Ground-state positivity for four Pauli strings on three qubits

Each site has a spin ½ with Pauli matrices X, Y, Z, and a string is a product of these. Without a trial state, bound ⟨O⟩ from below in every ground state, for
  (a) H = −3Y₁Z₂ − 3X₁X₃ + Y₂Z₃ + 2Z₂Y₃
    O = Y₁Z₂
  (b) H = 3Y₁Z₂ + 2X₁X₃ − 2Y₂Z₃ + Z₂Y₃
    O = −X₁X₃

Lower bounds are rounded down. Percentages come from the rounded numbers as printed.

(a) No operator A can lower a ground state's energy E₀, so ⟨A†[H, A]⟩ = ⟨A†(H − E₀)A⟩ ≥ 0. Write Re for the Hermitian part. A commutator with H has mean 0 in any eigenstate. Take
  A₁ = 8X₁ − 5iZ₁Z₂ + 2X₃
    [H, A₁] = 48iZ₁Z₂ − 30X₁ + 30Y₁Z₂X₃ + 10Z₁X₂Z₃ + 4iY₂Y₃ − 8iZ₂Z₃
    Re(A₁†[H, A₁]) = −480 + 594Y₁Z₂ + 90X₁X₃ − 58Y₂Z₃ − 16Z₂Y₃ + 40Z₁Z₃
  A₂ = 2Y₂ − iY₁X₂ + iX₂Y₃
    [H, A₂] = 12iY₁X₂ − 10Y₂ + 10Y₁Y₂Y₃ − 6Z₁X₂X₃ + 6X₁X₂Z₃ − 2Y₁Z₂Z₃ − 8iX₂Y₃
    Re(A₂†[H, A₂]) = −40 + 44Y₁Z₂ + 40Y₁Y₃ + 12X₁X₃ − 2Y₂Z₃ − 36Z₂Y₃ + 12Z₁Z₃
  A₃ = 3Y₂Z₃ − 5iY₁X₂Z₃ + iX₁Y₂Y₃ − X₂X₃
    [H, A₃] = 18iY₁X₂Z₃ − 24Y₂Z₃ + 6iY₁Y₂X₃ + 18iX₁Y₂Y₃ + 4X₁X₂ − 10Y₁Z₂ + 2X₁X₃
    Re(A₃†[H, A₃]) = −144 + 180Y₁Z₂ − 36Y₁Y₃ + 26X₁X₃ − 52Y₂Z₃ + 50Z₂Y₃ + 26Z₁Z₃ − 2X₁X₂
  i[H, Z₁Z₂X₃]/2 = 3X₁X₃ − 3Y₁Z₂ + 2Z₁Z₃, whose mean is 0
  i[H, Y₁X₂Z₃]/2 = 3Y₂Z₃ + Y₁Z₂, whose mean is 0
Let W = Re(A₁†[H, A₁]) + Re(A₂†[H, A₂]) + Re(A₃†[H, A₃]) − 39(i[H, Z₁Z₂X₃]/2) + 38(i[H, Y₁X₂Z₃]/2), and compare it with O term by term:
operator | coefficient in W | in 973·O
Y₁Z₂ | 594 + 44 + 180 − 39·(−3) + 38 = 973 | 973
X₁X₃ | 90 + 12 + 26 − 39·3 = 11 | 0
Y₂Z₃ | −58 − 2 − 52 + 38·3 = 2 | 0
Z₂Y₃ | −16 − 36 + 50 = −2 | 0
Z₁Z₃ | 40 + 12 + 26 − 39·2 = 0 | 0
Y₁Y₃ | 40 − 36 = 4 | 0
X₁X₂ | −2 | 0
1 | −480 − 40 − 144 = −664 | 0
So 973·O = W + 664 − 11X₁X₃ − 2Y₂Z₃ + 2Z₂Y₃ − 4Y₁Y₃ + 2X₁X₂. As ⟨W⟩ ≥ 0 and no string's mean exceeds 1 in size, ⟨O⟩ ≥ (664 − 11 − 2 − 2 − 4 − 2)/973 = 643/973 ≥ 0.6608.

Numerically (uncertified) the least mean is 0.820, of which the bound proves 81%.

(b) Take
  A₁ = 4Z₁ + 2iY₁X₃ − 3iX₁Z₂
    [H, A₁] = 24iX₁Z₂ − 26Z₁ − 16iY₁X₃ + 8Y₁Y₂Y₃ − 12X₁X₂Z₃ + 4Y₁Z₂Z₃
    Re(A₁†[H, A₁]) = −208 − 174Y₁Z₂ − 116X₁X₃ + 52Y₂Z₃ − 8Z₂Y₃ − 12Z₁Z₃
  A₂ = Y₁X₂Z₃ + 2iY₁Y₃
    [H, A₂] = 6iY₂Z₃ + 4iY₁Z₂ − 8Y₁Y₂X₃
    Re(A₂†[H, A₂]) = −6Y₁Z₂ + 20Y₂Z₃ + 16Z₂Y₃
  i[H, Z₁Z₂X₃]/2 = −3X₁X₃ + 2Y₁Z₂ + Z₁Z₃, whose mean is 0
  i[H, X₁Y₂Y₃]/2 = −2Y₂Z₃ − 2X₁X₃ + X₁X₂, whose mean is 0
  i[H, X₁Z₂Z₃]/2 = 3Z₁Z₃ + 2Z₂Y₃ + 2X₁X₂ − X₁X₃, whose mean is 0
Let W = Re(A₁†[H, A₁]) + 3Re(A₂†[H, A₂]) + 93(i[H, Z₁Z₂X₃]/2) + 56(i[H, X₁Y₂Y₃]/2) − 27(i[H, X₁Z₂Z₃]/2):
operator | in W | in 480·O
X₁X₃ | −116 + 93·(−3) + 56·(−2) − 27·(−1) = −480 | −480
Y₁Z₂ | −174 + 3·(−6) + 93·2 = −6 | 0
Y₂Z₃ | 52 + 3·20 + 56·(−2) = 0 | 0
Z₂Y₃ | −8 + 3·16 − 27·2 = −14 | 0
Z₁Z₃ | −12 + 93 − 27·3 = 0 | 0
X₁X₂ | 56 − 27·2 = 2 | 0
1 | −208 | 0
So 480·O = W + 208 + 6Y₁Z₂ + 14Z₂Y₃ − 2X₁X₂. Thus ⟨O⟩ ≥ (208 − 6 − 14 − 2)/480 = 0.3875.

Numerically the least mean is 0.398, of which the bound proves 97%.